Casimir bounds for spins 2 on a polyhedron of 10 triangles and 2 pentagons

All 10 sites have spin s = 2. H = Σ J Sᵢ·Sⱼ over 20 bonds:
J = 1 on the path 1–2–…–10, 1–7, 1–8, 2–4, 3–5, 3–6, 4–10, 5–9, 5–10, 6–9, 7–9, 8–10
Bound E₀, the lowest of its 9,765,625 energies, by splitting H into solvable pieces.

Bounds are rounded outwards (lower ones down, upper ones up). Gaps, the slack and its shares come from the printed numbers.

If H is a sum of pieces, E₀ is at least the sum of their lowest eigenvalues. S(A) sums the spins on the sites A, so S(A)² = Σ s(s+1) + 2Σ Sᵢ·Sⱼ. Two such spins of sizes a and b, coupled to c (written a ⊗ b → c), have S(A)·S(B) = [c(c+1) − a(a+1) − b(b+1)]/2. Images are under the 4 symmetries generated by (3 4)(6 10)(7 8) and (1 2)(3 7)(4 8)(5 9).

Minimizing each bond, E₀ ≥ −20×2×(2 + 1) = −120. That would need S₅·S(3,4,6,9,10) = −5×6 = −30, below its minimum −22.

A star is a site with some of its neighbours. A linear program shares the couplings among stars:
  0.5 S₅·S(3,4,6,9,10) ≥ −0.5×2×(10 + 1) = −11; likewise S₉·S(5,6,7,8,10)
  0.5 S₃·S(2,4,5,6) ≥ −0.5×2×(8 + 1) = −9; likewise S₄·S(2,3,5,10), S₇·S(1,6,8,9) and S₈·S(1,7,9,10)
  0.5 S₆·S(3,5,7,9) ≥ −0.5×2×(8 + 1) = −9; likewise S₁₀·S(4,5,8,9)
  0.5 S₁·S(2,7,8) ≥ −0.5×2×(6 + 1) = −7; likewise S₂·S(1,3,4)
Pairs in several pieces get their full J: 2×0.5 = 1 on 1–2, 1–7, 3–4, 3–5, 3–6, 5–6, 5–9 (and pairs equivalent by symmetry). So E₀ ≥ −2×11 − 4×9 − 2×9 − 2×7 = −90. No weights do better: ⟨Sᵢ·Sⱼ⟩ = −6 on 1–2, 3–4, 7–8; −4 on 1–7, 1–8, 2–3, 2–4, 3–5, 3–6, 4–5, 4–10, 5–9, 6–7, 7–9, 8–9, 8–10; −5 on 5–6, 5–10, 6–9, 9–10 obeys all such inequalities at this energy. But it makes S(1,7,8)² = 18 + 2×(−2×4 − 6) = −10, below its minimum 0.

Adding triangles:
  0.5 S(1,7,8)² ≥ 0; likewise S(2,3,4)²
  0.5 S(3,5,6)² ≥ 0; likewise S(4,5,10)², S(6,7,9)² and S(8,9,10)²
  S₁·S₂ ≥ −2×(2 + 1) = −6
  S₅·S₉ ≥ −2×(2 + 1) = −6
Subtract the squares' s(s+1) terms, 9×6 = 54. So E₀ ≥ −6 − 6 − 54 = −66. Bicliques such as S(1,9)·S(7,8) gain nothing.

S(A)², S(B)² and S(A)·S(B) commute, so mixed pieces are solvable too, bonded or not:
  −0.244 S₁·S(3,4,6,9,10) + 0.049 S(3,4,6,9,10)² is least at 2 ⊗ 4 → 6: −0.244×8 + 0.049×20 = −0.972 [2 images]
  0.5 S₅·S(3,4,6,9,10) + 0.108 S(3,4,6,9,10)² is least at 2 ⊗ 4 → 2: 0.5×(−10) + 0.108×20 = −2.84 [2 images]
  −0.314 S₆·S(1,2,4,8,10) + 0.186 S(1,2,4,8,10)² is least at 2 ⊗ 1 → 3: −0.314×2 + 0.186×2 = −0.256 [2 images]
  −0.186 S₃·S(1,7,9,10) + 0.031 S(1,7,9,10)² is least at 2 ⊗ 6 → 8: −0.186×12 + 0.031×42 = −0.93 [4 images]
  0.314 S₃·S(2,4,5,6) + 0.062 S(2,4,5,6)² is least at 2 ⊗ 5 → 3: 0.314×(−12) + 0.062×30 = −1.908 [4 images]
  0.128 S₁·S(2,7,8) + 0.029 S(2,7,8)² is least at 2 ⊗ 4 → 2: 0.128×(−10) + 0.029×20 = −0.7 [2 images]
  −0.128 S₁·S₉ ≥ −0.128×2×2 = −0.512; likewise S₂·S₅
  −0.128 S₃·S₉ ≥ −0.128×2×2 = −0.512; likewise S₄·S₉, S₅·S₇ and S₅·S₈
Pairs in several pieces get their full J: 2×0.372 + 2×0.128 = 1 on 1–2; 0.372 + 0.058 − 0.186 − 0.244 = 0 on 1–3; 0.372 + 0.124 + 0.062 − 0.244 − 0.314 = 0 on 1–6; 0.372 + 0.314 + 0.128 + 0.124 + 0.062 = 1 on 1–7; 2×0.124 + 2×0.062 − 0.128 − 0.244 = 0 on 1–9; 2×0.314 + 0.216 + 0.098 + 0.058 = 1 on 3–4; 0.5 + 0.314 + 0.124 + 0.062 = 1 on 3–5; 0.372 + 0.314 + 0.216 + 0.098 = 1 on 3–6; 0.372 − 2×0.186 = 0 on 3–7; 0.216 + 0.098 − 0.128 − 0.186 = 0 on 3–9; 0.216 + 0.124 + 0.098 + 0.062 − 0.186 − 0.314 = 0 on 3–10; 0.5 + 0.216 + 0.124 + 0.098 + 0.062 = 1 on 5–6; 2×0.5 = 1 on 5–9; 2×0.216 + 2×0.098 − 2×0.314 = 0 on 6–10 (and pairs equivalent by symmetry). Subtract the squares' s(s+1) terms, 5.092×6 = 30.552. So E₀ ≥ −2×0.972 − 2×2.84 − 2×0.256 − 4×0.93 − 4×1.908 − 2×0.7 − 2×0.512 − 4×0.512 − 30.552 = −54.512.

Any state's mean energy bounds E₀ from above. A collinear state with 2, 5, 6, 8 down frustrates 1–7, 3–4, 4–10, 5–6, 7–9, 9–10 and gives −14×4 + 6×4 = −32. In a coupled state Sᵢ acts as gᵢS(A) (projection theorem), with g = 1 at first. Joining A to B adds the energy K times the product S(A)·S(B), where K = Σ J gᵢgⱼ over the bonds between them:
  Align S(2,7,8) to 6: g = 1/3, inner bonds 1×4 = 4.
  Align S(3,10) to 4: g = 1/2.
  Align S(4,6) to 4: g = 1/2.
  S₁ with S(2,7,8), 2 ⊗ 6 → 4: product (20 − 6 − 42)/2 = −14, K = 3×1×(1/3) = 1, energy −14; g scales by (6 − 14)/20 = −2/5 and 7/5.
  S(3,10) with S(4,6), 4 ⊗ 4 → 4: product (20 − 20 − 20)/2 = −10, K = 3×1×(1/2)×(1/2) = 0.75, energy −7.5; g scales by 1/2 and 1/2.
  S(1,2,7,8) with S₅, 4 ⊗ 2 → 6: product (42 − 20 − 6)/2 = 8, K = 0, energy 0; g scales by (20 + 8)/42 = 2/3 and 1/3.
  S(1,2,5,7,8) with S₉, 6 ⊗ 2 → 4: product (20 − 42 − 6)/2 = −14, K = 1×(1/3) + 2×1×(14/45) = 43/45, energy −602/45; g scales by (42 − 14)/20 = 7/5 and −2/5.
  S(1,2,5,7,8,9) with S(3,4,6,10), 4 ⊗ 4 → 0: product (0 − 20 − 20)/2 = −20, K = 4×1×(1/4)×(98/225) + 4×1×(1/4)×(7/15) + 2×1×(−2/5)×(1/4) = 158/225, energy −632/45.
So E₀ ≤ 4 − 14 − 7.5 − 602/45 − 632/45 = −4043/90, with S = 0.

method | certified E₀ | relative gap to −51.007
20 bonds | ≥ −120.000 | 135%
+ 126 stars | ≥ −90.000 | 76%
+ 10 triangles | ≥ −66.000 | 29%
+ 11 bicliques | ≥ −66.000 | 29%
22 pieces as above | ≥ −54.512 | 6.9%
best mixed pieces found (0.3 s) | ≥ −53.519 | 4.9%
SDP, ⟨O†O⟩ ≥ 0 for O linear in the spins (16 moments, <0.1 s) | ≥ −63.368 | 24%
SDP, O quadratic (308 moments, 0.2 s) | ≥ −52.041 | 2.0%
collinear | ≤ −32.000 | 37%
coupled | ≤ −44.922 | 12%
matrix-product state (80 multiplets kept, S = 0, 2 s) | ≤ −51.007 | 0

Uncertified ⟨Sᵢ·Sⱼ⟩, averaged over images, in the matrix-product state (coupled state in brackets): −4.79 (−4.67) on 1–2, −2.90 (−3.42) on 1–7, −1.14 (0.75) on 3–4, −2.78 (−3.34) on 3–5, −3.86 (−2.34) on 3–6, −0.32 (−0.17) on 5–6, −4.49 (−4.67) on 5–9. The last split's slack, −51.007 + 54.512 = 3.505, divides among its pieces by how far their means in that state (from unrounded correlations) exceed their minima:
piece | mean | minimum | share with images
−0.128 S₃·S₉ | −0.303 | −0.512 | 24%
−0.314 S₆·S(1,2,4,8,10) + 0.186 S(1,2,4,8,10)² | 0.106 | −0.256 | 21%
−0.186 S₃·S(1,7,9,10) + 0.031 S(1,7,9,10)² | −0.774 | −0.93 | 18%
0.314 S₃·S(2,4,5,6) + 0.062 S(2,4,5,6)² | −1.805 | −1.908 | 12%
0.5 S₅·S(3,4,6,9,10) + 0.108 S(3,4,6,9,10)² | −2.644 | −2.84 | 11%
−0.244 S₁·S(3,4,6,9,10) + 0.049 S(3,4,6,9,10)² | −0.81 | −0.972 | 9%
0.128 S₁·S(2,7,8) + 0.029 S(2,7,8)² | −0.637 | −0.7 | 4%
−0.128 S₁·S₉ | −0.476 | −0.512 | 2%
Rounding makes the shares total 101%.